Hydrogen in a hard sphere with an electric field and a magnetic field

In atomic units and without spin, H = ½(p + A)² − 1/r + 0.03z, with A = 0.1(−y, x, 0), in the continuum ball r < 6, with ψ = 0 at its wall. Enclose E, the lowest level with L_z = −2. Levels are counted within that sector.

Bounds are rounded outwards (lower ones and floors down, upper ones up). Gaps come from the printed numbers.

Split off U = 0.03z + 0.005(x² + y²), which is at least −0.18 in the ball. The rest, including 0.1L_z, separates, and local energies bound its first levels:
level | orbital | at least | with U = −0.18
1 | 3d | −0.0197 | −0.1997
2 | 4f | 0.2215 | 0.0415
3 | 5g | 0.4875 | 0.3075

Try f = r²(6 − r)Y(2, −2), where Y(ℓ, m) are normalized spherical harmonics with Condon–Shortley signs.
  zY(2, −2) = r[(√7/7)Y(3, −2)], and ⟨r⟩ = 21/5.
  (x² + y²)Y(2, −2) = r²[(6/7)Y(2, −2) − (2√3/21)Y(4, −2)], and ⟨r²⟩ = 1008/55.
With ⟨½p²⟩ = 1/2 and ⟨1/r⟩ = 1/4, ⟨H⟩ ≈ 0.5 − 0.25 − 0.2 + 0.078545, so E ≤ 0.1286, and the variance is 0.1390. Temple's bound E ≥ ⟨H⟩ − variance/(ρ − ⟨H⟩) needs a floor ρ under level 2 but above ⟨H⟩, and 0.0415 is too low.

To raise it, replace U by sU − 0.18(1 − s), so that every level rises with s. A floor ρ for one level then stays valid at larger s. There, each negative root of (H − ρ)v = μ(H − ρ)²v in a basis gives a floor ρ + 1/μ for one of the levels below (Lehmann). With 105 polynomials, and each s chosen beforehand from their Ritz values:
s | floor used | new floors, from level 1 | seconds, given the matrices
1 | 0.3075 for level 3 | 0.0324, 0.2721 | 0.007
With ρ = 0.2721 as the floor for level 2, the single function f gives about 0.12855 − 0.1390/0.1436, so E ≥ −0.84. Four orthogonal functions, each normalized, do better:
function | row of H | row of H² | coefficient
r²(6 − r)Y(2, −2) | 0.1285, 0.2697, 0.0485, 0 | 0.15552, 0.57633, 0.02995, 0.03323 | 20
r²(6 − r)(r − 21/5)Y(2, −2) | 0.2697, 0.9027, 0.0176, 0.0422 | 0.57633, 2.27888, 0.05314, 0.12273 | −5
r³(6 − r)Y(3, −2) | 0.0485, 0.0176, 0.4040, 0.3820 | 0.02995, 0.05314, 0.50054, 1.48089 | −3
r³(6 − r)(r − 9/2)Y(3, −2) | 0, 0.0422, 0.3820, 1.4549 | 0.03323, 0.12273, 1.48089, 5.46738 | 1
That mixture has ⟨H⟩ ≈ 17.1124/435 ≈ 0.0393, ⟨H²⟩ ≈ 3.103/435 ≈ 0.00713 and variance 0.00559, so 0.015 ≤ E ≤ 0.040.

Lehmann's lower bound is Temple's for the best mixture. Here it and Ritz's upper bound use polynomials in r, x, y and z that vanish at the wall, and Δ ≈ 0.240 is the distance to level 2.
degree | functions | Lehmann from 0.0415 | Lehmann from 0.2721 | Ritz | gap/Δ | seconds, given the matrices
3 | 1 | no bound | −0.84 | 0.13 | 4.0 | 0.005
4 | 3 | −6.6 | 0.016 | 0.040 | 0.10 | 0.004
5 | 6 | −0.041 | 0.03217 | 0.03290 | 0.0030 | 0.005
6 | 10 | 0.0225 | 0.03226 | 0.03247 | 8.8e-4 | 0.003
7 | 15 | 0.03180 | 0.0324308 | 0.0324357 | 2.0e-5 | 0.003
9 | 28 | 0.0324323 | 0.032434071 | 0.032434133 | 2.6e-7 | 0.004

The best function has ⟨z⟩ ≈ −0.527 (f has 0) and ⟨x² + y²⟩ ≈ 11.6 (f has 15.7), and its largest weights are 0.9656 on Y(2, −2), 0.0324 on Y(3, −2), 0.0019 on Y(4, −2), 5.3e-5 on Y(5, −2) and 1.5e-6 on Y(6, −2) (uncertified).

Scaling the applied fields:
factor | steps in s | level 2's floor before | after | lower | upper
0.1 | 0 | 0.3835 | 0.3835 | 0.160879 | 0.160880
0.3 | 1 | 0.3075 | 0.3661 | 0.125177 | 0.125178
0.7 | 1 | 0.1555 | 0.3066 | 0.066315 | 0.066316
1 | 1 | 0.0415 | 0.2721 | 0.032434 | 0.032435
1.3 | 2 | −0.0725 | 0.2458 | 0.006347 | 0.006348